Which operators carry a lower bound: one C–C π bond and one Li–C σ bond of lithium acetylide with its Li–C2–C3 angle at 145°

Lithium acetylide (C₂HLi, SMILES [Li]C#C, with its heavy atoms numbered from the left), with its Li–C2–C3 angle set to 145°. Bond lengths in Å: Li–C2 1.84; C2–C3 1.21. We keep 4 electrons in 4 localized RHF/6-31G orbitals, and freeze the other 12. Filled in the mean field: 1 = σ(Li–C2), 2 = π(C2–C3). Empty: 3 = σ*(Li–C2), 4 = π*(C2–C3).

Let a_p and b_p remove an up and a down electron from orbital p, and E_pq = a_p†a_q + b_p†b_q. Then H = Σ h_pq E_pq + ½ Σ (pq|rs) (E_pq E_rs − δ_qr E_ps) is defined by these rounded integrals, with h_pq = h_qp and (pq|rs) = (qp|rs) = (rs|pq). Any others are set to zero. That can drop small repulsion integrals, apart from their mean field, which we add to h. With that and the rounding, this H is only a model of the active space. Energies are in millihartree.
h11 = −1753, h22 = −1504, h33 = −836, h44 = −1237, h13 = 239, h24 = −204
(11|11) = 591, (11|22) = 376, (11|33) = 334, (11|44) = 434, (22|22) = 454, (22|33) = 252, (22|44) = 472, (33|33) = 244, (33|44) = 273, (44|44) = 520
(12|12) = 28, (13|13) = 61, (14|14) = 49, (23|23) = 8, (24|24) = 134, (34|34) = 10
(11|13) = −122, (11|24) = 122, (22|13) = −60, (22|24) = −6, (33|13) = −41, (33|24) = 51, (44|13) = −85, (44|24) = 16
(12|14) = 34, (12|23) = −3, (12|34) = −12, (13|24) = −40, (14|23) = −6, (14|34) = −17, (23|34) = 6

E₀ is the lowest energy of this finite-basis H for 4 electrons with total spin 0. ⟨H⟩ is linear in the moments γ_pq = ⟨E_pq⟩ and Γ(pq|rs) = ⟨E_pq E_rs⟩ − δ_qr γ_ps, the spin-free one- and two-electron reduced density matrices (RDMs). As H is real, we can take the state to be real, with γ_pq = γ_qp and Γ(pq|rs) = Γ(rs|pq) = Γ(qp|sr). Minimizing ⟨H⟩ over all values of the moments that meet a chosen set of necessary conditions is a semidefinite program, and gives a lower bound (the variational 2-RDM method, or bootstrap).

Our operators are the excitations E_pq, the triplet excitations M_pq = √6 b_p†a_q, the singlet pairs S_pq = b_q a_p + b_p a_q, the triplet pairs T_pq = √6 a_q a_p, the hole pairs S† and T†, and c_p = √2 a_p and c†. The square roots only clear fractions. Averaging a state over all directions of its spin leaves γ and Γ unchanged, so we always do so, for trial states too. Then γ and Γ determine the averages of our operators' products. Normal ordering gives
⟨E_pq†E_rs⟩ = δ_pr γ_qs + Γ(qp|rs)
⟨M_pq†M_rs⟩ = 3δ_pr γ_qs − Γ(qp|rs) − 2Γ(qs|rp)
⟨S_pq†S_rs⟩ = Γ(pr|qs) + Γ(ps|qr)
⟨T_pq†T_rs⟩ = Γ(pr|qs) − Γ(ps|qr)
For holes, add 2δ_pq w_rs + 2δ_rs w_pq − δ_ps w_rq − δ_rq w_ps to each Γ(pq|rs), where w = δ − γ.

The N-representability conditions that we impose are:
- Sum rules, two for the number of electrons and one for the total spin: R = Σ γ_pp − 4, R_pq = Σ_r Γ(pq|rr) − 3γ_pq and V_pq = Σ_r Γ(pr|rq) are zero.
- Box bounds: 0 ≤ γ_pp ≤ 2, 0 ≤ Γ(pp|qq) ≤ 4, and any other γ is within ±1 and Γ within ±2.
- ⟨A†A⟩ ≥ 0 for each single operator A above.
- The square O†O has ⟨O†O⟩ ≥ 0 for every real combination O of the operators in a chosen basis, so that their moment matrix ⟨A†B⟩ is positive semidefinite. It has a block for each type of operator, and the constant 1 counts as type E. Complete blocks give the P (S, T), Q (S†, T†) and G (E, M) conditions.

This H is small enough to diagonalize, so we do that first. To make a trial state, we take the main kets of the exact lowest state, and optimize and round their amplitudes. This trial state, which we don't normalize, gives an upper bound. In its kets, pq creates the singlet pair a_p†b_q† + a_q†b_p†, and pp creates a_p†b_p†.
ψ = 200|11 22⟩ − 32|11 44⟩ − 12|22 33⟩ + 8|13 24⟩ − 8|22 44⟩ + 3|13 22⟩ + 3|14 23⟩ + 2|33 44⟩ − |24 33⟩
Its energy is U ≈ −4052.540, and its correlation energy, counted from its first ket, is 32. The orbitals hold 1.98, 1.95, 0.01 and 0.06 electrons. By the gap we mean U minus the lower bound, and by a gain or loss a rise or fall of the lower bound. We also use E₀ to judge our progress and decide when to stop.

We start with all 73 operators in the basis. The bound is then −4054.351, and the gap is 1.811. Adding the T1 and T2 conditions as well, ⟨O†O + OO†⟩ ≥ 0 for every cubic O, would leave 0.233. The question is which of our operators the bound needs, if we let the gap grow to a limit of about 6.5. Choices are made before rounding, and ties or very near ties are broken arbitrarily. Gains, losses and computed bounds follow from the rounded gaps, so a very small gain or loss shows as zero. Moments, matrix entries, weights and other diagnostics are each rounded from unrounded values, so they can disagree in the last digits, or show as zero when small. Numbers are computed in floating point unless they are called proved. Proved bounds are rounded outwards, and the windows between them come from the printed numbers, as do percentages. By the minimizer we mean the optimal moments, taken near their analytic centre if they aren't unique.

Leaving aside the smallest blocks:
block | operators | gap without it | gap with no other block
E | 17 | 41.5 | 29.82
M | 16 | 2.339 | 54.2
S | 10 | 2.442 | 596
S† | 10 | 3.60 | 508
T | 6 | 1.811 | 2544
T† | 6 | 1.811 | 2544

The dual solution is a certificate: it writes ⟨H⟩ as the bound plus nonnegative terms, such as weighted squares. A term's slack is its value in ψ, so the slacks add up to the gap and show where the bound, or ψ, falls short. In a tight certificate, an operator's square can therefore have a large weight only if the operator nearly annihilates ψ. A certificate's split into squares isn't unique, so squares that we quote in different places can come from different splits.

These are some of the certificate's main squares:
weight | operator | slack
215 | E24 − 0.26 E13 − 0.23 E22 + 0.18 E42 + … | 0.47
133 | E13 − 0.37 E44 − 0.32 E22 + 0.85 + … | 0.21
74 | S11† + 0.33 S22† − 0.3 S13† + 0.16 S24† + … | 0.04
52 | S44 + 0.17 S33 + 0.16 S22 + 0.1 S24 + … | 0.06
11 | M13 − 0.91 M24 + 0.44 M44 + 0.16 M42 + … | 0.05
To see why E24 and E42 go together, note that E24|11 44⟩ = E42|11 22⟩. These kets have amplitudes −32 and 200 in ψ, so they cancel in E24 + 0.16 E42. Its square averages to 0.0085 in ψ, against 0.058 for E24 alone.
The sum E22 + E44 counts the electrons in π(C2–C3) and π*(C2–C3) together, and that number fluctuates much less than its parts: its variance is 0.0062 in ψ, against 0.11 for E44 alone.
Since S11† puts an electron into the nearly full σ(Li–C2), it nearly annihilates ψ, and its square averages to only 0.021 there.

Losses from leaving out sum rules instead: the R_pp → 0.000; the other R_pq → 0.000; the spin rules → 0.055; all but R → 0.519.

We first remove the whole of blocks T†, c and c†, which leaves a gap of 1.811. We then try removing each operator in turn, and drop E33, M22, M43, S12, S14, S23, S34, S12†, S14†, S23†, S34†, T12, T14, T23 and T34, which add little. That leaves a gap of 1.811. From here we remove one operator at a time. Removing an operator is like adding an infinite ε to its diagonal entry in the moment matrix. As ε grows, the bound falls at the rate Z, the operator's diagonal entry in the certificate's Gram matrix. But Z shrinks as other operators take over, at first over the range r = −Z/(dZ/dε). So Zr is a rough guide to the loss. It is usually too low, and far too low if the others can't take over fully. One extra solve gives Z and r for every operator, from the interior-point solver's Hessian on the central path at a barrier weight of gap/200. The first time, we try every removal by solving again. After that we try the four with the least Zr, five at random, and those that lost least when last tried. We take the one that loses least, and the tables show it with a random sample of the others that we tried.

Next we remove S13, which leaves a gap of 1.820.

With 43 operators left, the gap is 1.820. We try 8 removals, and show 6.
operator | Z | r | Zr | loss
M21 | 0.95 | 0.074 | 0.070 | 0.111
M23 | 1.2 | 0.015 | 0.018 | 0.025
M32 | 0.010 | 2.7 | 0.027 | 0.047
M44 | 10 | 0.0095 | 0.10 | 0.123
S24 | 1.3 | 0.010 | 0.013 | 0.025
S44† | 0.89 | 0.66 | 0.59 | 1.81
We remove S24, which takes a singlet pair from π(C2–C3) and π*(C2–C3).
The new minimizer has Γ(23|43) = −0.0044 (0.000 in ψ; coefficient 12 in ⟨H⟩, counting every term with this moment), Γ(13|13) = −0.144 (−0.119 in ψ; coefficient 61 in ⟨H⟩), Γ(11|11) = 1.98, Γ(12|14) = 0.001, Γ(22|44) = 0.005, Γ(24|42) = 0.002 and Γ(33|33) = 0.0110. For O = S33 + 0.7 S24 + 0.07 S11,
⟨O†O⟩ = 2Γ(33|33) + 0.49[Γ(22|44) + Γ(24|42)] + 0.0098Γ(11|11) + 2.8Γ(23|43) + 0.28Γ(13|13) + 0.196Γ(12|14) = 0.0220 + 0.0034 + 0.0194 − 0.0123 − 0.0403 + 0.0002 = −0.0076, against 0.0051 in ψ.

Next we remove these, with the gap after each: M23 → 1.854; M33 → 1.878.

With 40 operators left, the gap is 1.878. We try 13 removals, and show 9.
operator | Z | r | Zr | loss
E23 | 12 | 0.0082 | 0.10 | 0.492
E32 | 0.068 | 1.2 | 0.082 | 0.168
M21 | 0.66 | 0.080 | 0.053 | 0.075
M24 | 13 | 0.013 | 0.17 | 0.888
M32 | 0.010 | 2.7 | 0.027 | 0.034
M34 | 1.7 | 0.081 | 0.14 | 0.172
M44 | 13 | 0.013 | 0.17 | 0.211
S22† | 17 | 0.021 | 0.36 | 1.108
T13 | 69 | 0.0061 | 0.42 | 0.310
We remove M32, which moves an electron from π(C2–C3) to σ*(Li–C2) and flips its spin.

With 39 operators left, the gap is 1.912. We try 11 removals, and show 9.
operator | Z | r | Zr | loss
E12 | 63 | 0.011 | 0.69 | 0.632
E13 | 136 | 0.040 | 5.4 | 11.27
E22 | 23 | 0.016 | 0.37 | 0.722
E43 | 20 | 0.0041 | 0.082 | 1.69
M21 | 0.66 | 0.081 | 0.053 | 0.075
M24 | 14 | 0.015 | 0.21 | 1.033
M34 | 1.6 | 0.077 | 0.12 | 0.138
M41 | 0.028 | 2.4 | 0.067 | 0.097
T24 | 16 | 0.0089 | 0.14 | 0.318
We remove M21, which moves an electron from σ(Li–C2) to π(C2–C3) and flips its spin.
The new minimizer has γ24 = 0.013 (0.002 in ψ; coefficient −408 in ⟨H⟩) and Γ(12|41) = −0.013 (−0.002 in ψ; coefficient 68 in ⟨H⟩). For A = M12, B = M14, C = M34 and D = M21,
⟨A†A⟩ = 3γ22 − 2Γ(11|22) − Γ(12|21) = 0.02712
⟨A†B⟩ = 3γ24 − 2Γ(11|24) − Γ(12|41) = 0.01132, ⟨B†B⟩ = 3γ44 − 2Γ(11|44) − Γ(14|41) = 0.0328
⟨A†C⟩ = −Γ(12|43) − 2Γ(13|42) = 0.0423, ⟨B†C⟩ = −2Γ(13|44) − Γ(14|43) = −0.0159, ⟨C†C⟩ = 3γ44 − 2Γ(33|44) − Γ(34|43) = 0.1468
⟨A†D⟩ = −3Γ(12|12) = −0.0394, ⟨B†D⟩ = −3Γ(12|14) = −0.0037, ⟨C†D⟩ = −Γ(12|34) − 2Γ(14|32) = −0.0110, ⟨D†D⟩ = 3γ11 − 2Γ(11|22) − Γ(12|21) = 0.145
So O = A − 0.5B − 0.3C + 0.23D has ⟨O†O⟩ = −0.0010, against 0.022 in ψ.

With 38 operators left, the gap is 1.987. We try 9 removals, and show 5.
operator | Z | r | Zr | loss
E22 | 26 | 0.015 | 0.39 | 0.950
E44 | 27 | 0.016 | 0.43 | 0.909
M14 | 7.7 | 0.014 | 0.11 | 0.063
M34 | 1.4 | 0.063 | 0.088 | 0.063
M41 | 0.023 | 2.1 | 0.048 | 0.062
We remove M41, which moves an electron from σ(Li–C2) to π*(C2–C3) and flips its spin.
The new minimizer has γ24 = 0.013 (0.002 in ψ; coefficient −408 in ⟨H⟩) and Γ(12|41) = −0.013 (−0.002 in ψ; coefficient 68 in ⟨H⟩). For A = M12, B = M14, C = M34 and D = M41,
⟨A†A⟩ = 3γ22 − 2Γ(11|22) − Γ(12|21) = 0.0266
⟨A†B⟩ = 3γ24 − 2Γ(11|24) − Γ(12|41) = 0.0141, ⟨B†B⟩ = 3γ44 − 2Γ(11|44) − Γ(14|41) = 0.0341
⟨A†C⟩ = −Γ(12|43) − 2Γ(13|42) = 0.045, ⟨B†C⟩ = −2Γ(13|44) − Γ(14|43) = −0.020, ⟨C†C⟩ = 3γ44 − 2Γ(33|44) − Γ(34|43) = 0.147
⟨A†D⟩ = −3Γ(12|14) = −0.004, ⟨B†D⟩ = −3Γ(14|14) = 0.296, ⟨C†D⟩ = −3Γ(14|34) = 0.00, ⟨D†D⟩ = 3γ11 − 2Γ(11|44) − Γ(14|41) = 5.80
So O = A − 0.9B − 0.4C + 0.05D has ⟨O†O⟩ = −0.011, against 0.036 in ψ.

Next we remove these, with the gap after each: M12 → 2.050; M14 → 2.050; M34 → 2.050.

With 34 operators left, the gap is 2.050. We try 13 removals, and show 9.
operator | Z | r | Zr | loss
E23 | 7.3 | 0.012 | 0.088 | 0.451
E24 | 205 | 0.055 | 11 | 32.2
E32 | 0.074 | 1.2 | 0.089 | 0.190
E34 | 11 | 0.034 | 0.37 | 0.679
E43 | 19 | 0.0064 | 0.12 | 1.68
M24 | 19 | 0.022 | 0.42 | 1.65
S11† | 79 | 0.033 | 2.6 | 2.41
S13† | 17 | 0.013 | 0.22 | 0.318
T24 | 16 | 0.010 | 0.16 | 0.359
We remove E32, which moves an electron from π(C2–C3) to σ*(Li–C2).
The new minimizer has Γ(14|32) = 0.005 (0.001 in ψ; coefficient −12 in ⟨H⟩) and Γ(14|14) = −0.098 (−0.077 in ψ; coefficient 49 in ⟨H⟩). For A = E14, B = E23, C = E41 and D = E32,
⟨A†A⟩ = γ44 + Γ(14|41) = 0.0056
⟨A†B⟩ = Γ(14|32) = 0.0046, ⟨B†B⟩ = γ33 + Γ(23|32) = 0.009
⟨A†C⟩ = Γ(14|14) = −0.098, ⟨B†C⟩ = Γ(14|23) = −0.052, ⟨C†C⟩ = γ11 + Γ(14|41) = 1.93
⟨A†D⟩ = Γ(14|23) = −0.052, ⟨B†D⟩ = Γ(23|23) = 0.034, ⟨C†D⟩ = Γ(14|32) = 0.00, ⟨D†D⟩ = γ22 + Γ(23|32) = 1.93
So O = A − 0.3B + 0.04C + 0.03D has ⟨O†O⟩ = −0.0018, against 0.0011 in ψ.

With 33 operators left, the gap is 2.240. We try 13 removals, and show 8.
operator | Z | r | Zr | loss
E21 | 11 | 0.027 | 0.30 | 0.638
E23 | 6.4 | 0.012 | 0.077 | 0.629
E43 | 18 | 0.0055 | 0.10 | 1.70
E44 | 36 | 0.0091 | 0.33 | 2.29
M42 | 0.58 | 0.72 | 0.42 | 1.64
M44 | 13 | 0.023 | 0.30 | 0.382
T13 | 59 | 0.0030 | 0.18 | 0.271
T24 | 15 | 0.0067 | 0.10 | 0.271
We remove T13, which takes a triplet pair from σ(Li–C2) and σ*(Li–C2).
The new minimizer has Γ(12|34) = 0.010 (0.004 in ψ; coefficient −24 in ⟨H⟩), Γ(11|33) = 0.006, Γ(13|31) = 0.006, Γ(14|32) = 0.000, Γ(22|44) = 0.007 and Γ(24|42) = 0.003. For O = T13 − 0.8 T24,
⟨O†O⟩ = [Γ(11|33) − Γ(13|31)] + 0.64[Γ(22|44) − Γ(24|42)] − 1.6[Γ(12|34) − Γ(14|32)] = 0.0000 + 0.0026 − 0.0160 = −0.0134, against 0.0025 in ψ.

Next we remove T24, which leaves a gap of 2.511.

With 31 operators left, the gap is 2.511. We try 9 removals, and show 7.
operator | Z | r | Zr | loss
E22 | 49 | 0.010 | 0.49 | 2.05
E23 | 8.2 | 0.017 | 0.14 | 0.73
E43 | 30 | 0.0025 | 0.075 | 1.50
M44 | 13 | 0.028 | 0.36 | 0.347
S33 | 16 | 0.012 | 0.19 | 0.167
S22† | 8.5 | 0.010 | 0.085 | 0.83
S33† | 0.37 | 2.1 | 0.78 | 0.87
We remove S33, which takes a singlet pair from σ*(Li–C2). That makes the constant matter more: its loss rises from 1.07 to 1.52.
The new minimizer has Γ(23|23) = −0.068 (0.00 in ψ; coefficient 8 in ⟨H⟩), Γ(34|34) = −0.001 (0.005 in ψ; coefficient 10 in ⟨H⟩), Γ(11|11) = 1.97, Γ(12|12) = 0.02, Γ(13|13) = −0.14, Γ(14|14) = −0.10, Γ(22|22) = 1.94, Γ(24|24) = −0.312, Γ(33|33) = 0.007 and Γ(44|44) = 0.055. For O = S33 + 0.9 S44 + 0.2 S22 + 0.1 S11,
⟨O†O⟩ = 2Γ(33|33) + 1.62Γ(44|44) + 0.08Γ(22|22) + 0.02Γ(11|11) + 3.6Γ(34|34) + 0.8Γ(23|23) + 0.4Γ(13|13) + 0.72Γ(24|24) + 0.36Γ(14|14) + 0.08Γ(12|12) = 0.298 (diagonal) − 0.373 (cross terms) = −0.075, against 0.013 in ψ.

Next we remove these, with the gap after each: M44 → 2.947; M11 → 3.02; S11 → 3.42.

With 27 operators left, the gap is 3.42. We try 10 removals, and show 7.
operator | Z | r | Zr | loss
1 | 309 | 0.00086 | 0.27 | 2.41
E31 | 2.4 | 2.2 | 5.3 | 10.10
E43 | 5.0 | 0.013 | 0.065 | 11.40
E44 | 61 | 0.0066 | 0.40 | 5.41
M24 | 17 | 0.0058 | 0.10 | 1.87
M42 | 0.51 | 0.22 | 0.11 | 2.38
S22 | 0.64 | 0.32 | 0.20 | 0.15
We remove S22, which takes a singlet pair from π(C2–C3).
The new minimizer has Γ(44|44) = 0.0466 (0.053 in ψ), Γ(22|22) = 1.94 and Γ(24|24) = −0.314. For O = S44 + 0.16 S22,
⟨O†O⟩ = 2Γ(44|44) + 0.0512Γ(22|22) + 0.64Γ(24|24) = 0.0932 + 0.0993 − 0.2010 = −0.0085, against 0.0064 in ψ.

Next we remove S44, which leaves a gap of 3.57.

With 25 operators left, the gap is 3.57. We try 10 removals, and show 7.
operator | Z | r | Zr | loss
E23 | 5.3 | 0.0083 | 0.044 | 0.52
E34 | 13 | 0.10 | 1.3 | 10.29
E43 | 4.3 | 0.021 | 0.090 | 11.25
E44 | 100 | 0.026 | 2.6 | 6.91
M42 | 1.1 | 2.6 | 2.9 | 2.74
S11† | 67 | 0.060 | 4.0 | 7.32
S13† | 15 | 0.025 | 0.38 | 0.49
We remove S13†, which puts a singlet pair into σ(Li–C2) and σ*(Li–C2). That makes the constant matter more: its loss rises from 2.73 to 21.18.
The new minimizer has Γ(11|13) = 0.060 (0.029 in ψ; coefficient −244 in ⟨H⟩) and Γ(12|34) = 0.020 (0.004 in ψ; coefficient −24 in ⟨H⟩). For A = S13†, B = S24† and C = S11†,
⟨A†A⟩ = 2 − γ11 − γ33 + Γ(11|33) + Γ(13|31) = 0.017
⟨A†B⟩ = Γ(12|34) + Γ(14|32) = 0.022, ⟨B†B⟩ = 2 − γ22 − γ44 + Γ(22|44) + Γ(24|42) = 0.010
⟨A†C⟩ = −2γ13 + 2Γ(11|13) = 0.028, ⟨B†C⟩ = 2Γ(12|14) = 0.000, ⟨C†C⟩ = 4 − 4γ11 + 2Γ(11|11) = 0.05
So O = A − 0.9B − 0.5C has ⟨O†O⟩ = −0.030, against 0.010 in ψ.

With 24 operators left, the gap is 4.06. We try 9 removals, and show 6.
operator | Z | r | Zr | loss
E23 | 7.8 | 0.0090 | 0.070 | 36.3
E34 | 10 | 0.088 | 0.88 | 9.84
E41 | 0.70 | 1.6 | 1.1 | 1.95
M31 | 0.086 | 2.1 | 0.18 | 0.72
S24† | 5.4 | 0.019 | 0.10 | 0.29
S33† | 0.63 | 3.0 | 1.9 | 17.86
We remove S24†, which puts a singlet pair into π(C2–C3) and π*(C2–C3).
The new minimizer has Γ(12|14) = −0.008 (0.000 in ψ; coefficient 68 in ⟨H⟩) and Γ(13|13) = −0.18 (−0.12 in ψ; coefficient 61 in ⟨H⟩). For A = S11†, B = S24†, C = S33† and D = S44†,
⟨A†A⟩ = 4 − 4γ11 + 2Γ(11|11) = 0.047
⟨A†B⟩ = 2Γ(12|14) = −0.016, ⟨B†B⟩ = 2 − γ22 − γ44 + Γ(22|44) + Γ(24|42) = 0.010
⟨A†C⟩ = 2Γ(13|13) = −0.357, ⟨B†C⟩ = 2Γ(23|43) = −0.03, ⟨C†C⟩ = 4 − 4γ33 + 2Γ(33|33) = 3.92
⟨A†D⟩ = 2Γ(14|14) = −0.233, ⟨B†D⟩ = −2γ24 + 2Γ(24|44) = −0.04, ⟨C†D⟩ = 2Γ(34|34) = 0.03, ⟨D†D⟩ = 4 − 4γ44 + 2Γ(44|44) = 3.86
So O = A + 0.8B + 0.1C + 0.1D has ⟨O†O⟩ = −0.023, against 0.025 in ψ.

Next we remove M31, which leaves a gap of 5.03.

Every removal that we try now would take the gap past our limit, so we stop. A check of all the removals shows that the cheapest, of M13, would raise it to 7.34. We end with these 22 operators, for which the bound is −4057.57 and the gap is 5.03:
Block E: all but E32 and E33
Block M: M13, M24, M42
Block S†: S11†, S22†, S33†, S44†

Losses don't add. Two operators that can stand in for each other lose more together than the sum, and two that need each other lose less. We try a random 40 of the 177 pairs that share an orbital or a block. These are the three that lose most relative to the sum, the two that lose least, and three more at random:
A | B | without A | without B | without both
1 | E22 | 22.37 | 14.75 | 569
E11 | E14 | 607 | 47.5 | 652
E14 | E42 | 47.5 | 26.3 | 73.2
E22 | E43 | 14.75 | 19.28 | 274.5
E24 | E43 | 116.9 | 19.28 | 161.3
E31 | E41 | 12.22 | 2.89 | 14.26
E41 | S44† | 2.89 | 5.61 | 96.3
M13 | M24 | 2.31 | 3.01 | 3.01

For comparison, a greedy search upwards from an empty basis picks these, with the gap after each: M12 and M14 → 2028; M32 → 1801; M34 → 1548; M21 → 1312; M41 → 1084; M23 → 975; E13 and E33 → 662; E24 and E42 → 368; E31 → 263.1; M43 → 150.5; E44 → 67.5; M24 and M42 → 40.2; E22 → 32.7; the constant → 26.32; M13 → 21.55; M31 → 16.07; M11 → 12.09; M33 → 11.87.

For a proof in whole numbers, we take the conditions that we chose, and leave out operators or split blocks wherever that loses little. We then search for whole numbers near their sum-of-squares certificate for 10⟨H⟩, by lattice reduction and simulated annealing, having found nothing good enough for 4⟨H⟩. Each Gram matrix Z below is given by its lower triangle. It is positive semidefinite, since in Gaussian elimination every pivot is positive, and so Σ Z_AB ⟨A†B⟩ ≥ 0.

1: 7253
E24: 57 2407
E13: 1833 −490 1628
E44: −2866 −430 −465 1242
E22: −2362 −607 −245 1074 969
E11: −1314 569 −712 375 224 447
E42: −110 435 −186 −42 −85 141 85
E31: 168 −190 173 −19 11 −98 −43 27
Pivots: 7253, 2407, 1059, 12, 5.5, 0.03, 0.10, 0.08

E14: 1467
E12: 192 1042
E23: −60 −30 229
E21: 328 −234 14 183
E34: −115 −355 60 71 148
E43: −161 −191 −62 −31 36 142
E41: 113 12 −12 26 −9 −11 9
Pivots: 1467, 1017, 226, 32, 15, 13, 0.01

M24: 339
M13: −133 55
M42: −61 24 11
Pivots: 339, 2.8, 0.02

S11†: 623
S22†: 187 98
S44†: 66 26 8
S33†: 66 20 7 7
Pivots: 623, 42, 0.09, 0.003

Single squares, with |O|² = O†O: 657|T24†|²
Sum rules: −6611 R + 2155 R11 − 732 R13 + 1157 R22 + 1020 R24 + 1295 R33 + 1435 R44 − 893 V11 − 88 V13 − 52 V22 + 244 V24 − 97 V33 − 93 V44
Subtract the averages of all these from 10⟨H⟩. For example, these coefficients of 10⟨H⟩ split as follows:
γ13: 4780 = 2584 (E) + 2196 (sum rules)
Γ(12|21): 280 = 1225 (E) − 945 (sum rules)
Γ(13|13): 610 = 346 (E) + 264 (S†)
Γ(13|24): −800 = −752 (E) − 48 (M)
Γ(24|24): 1340 = 870 (E) + 366 (M) + 104 (S†)
The remainder is −40583 + 68Γ(22|33) + 23Γ(22|44) + 8Γ(33|33), which by the box bounds is at least −40583.
So E₀ ≥ −40583/10. The computed bound was −4057.57, so this shorter proof gives up 0.73.

With the trial state, we have proved −4058.30 ≤ E₀ ≤ −4052.54, a window of 5.76, or 18% of ψ's correlation energy. Our earlier diagonalization gave E₀ ≈ −4052.77, so the lower bound is off by 5.53 and the upper by 0.23.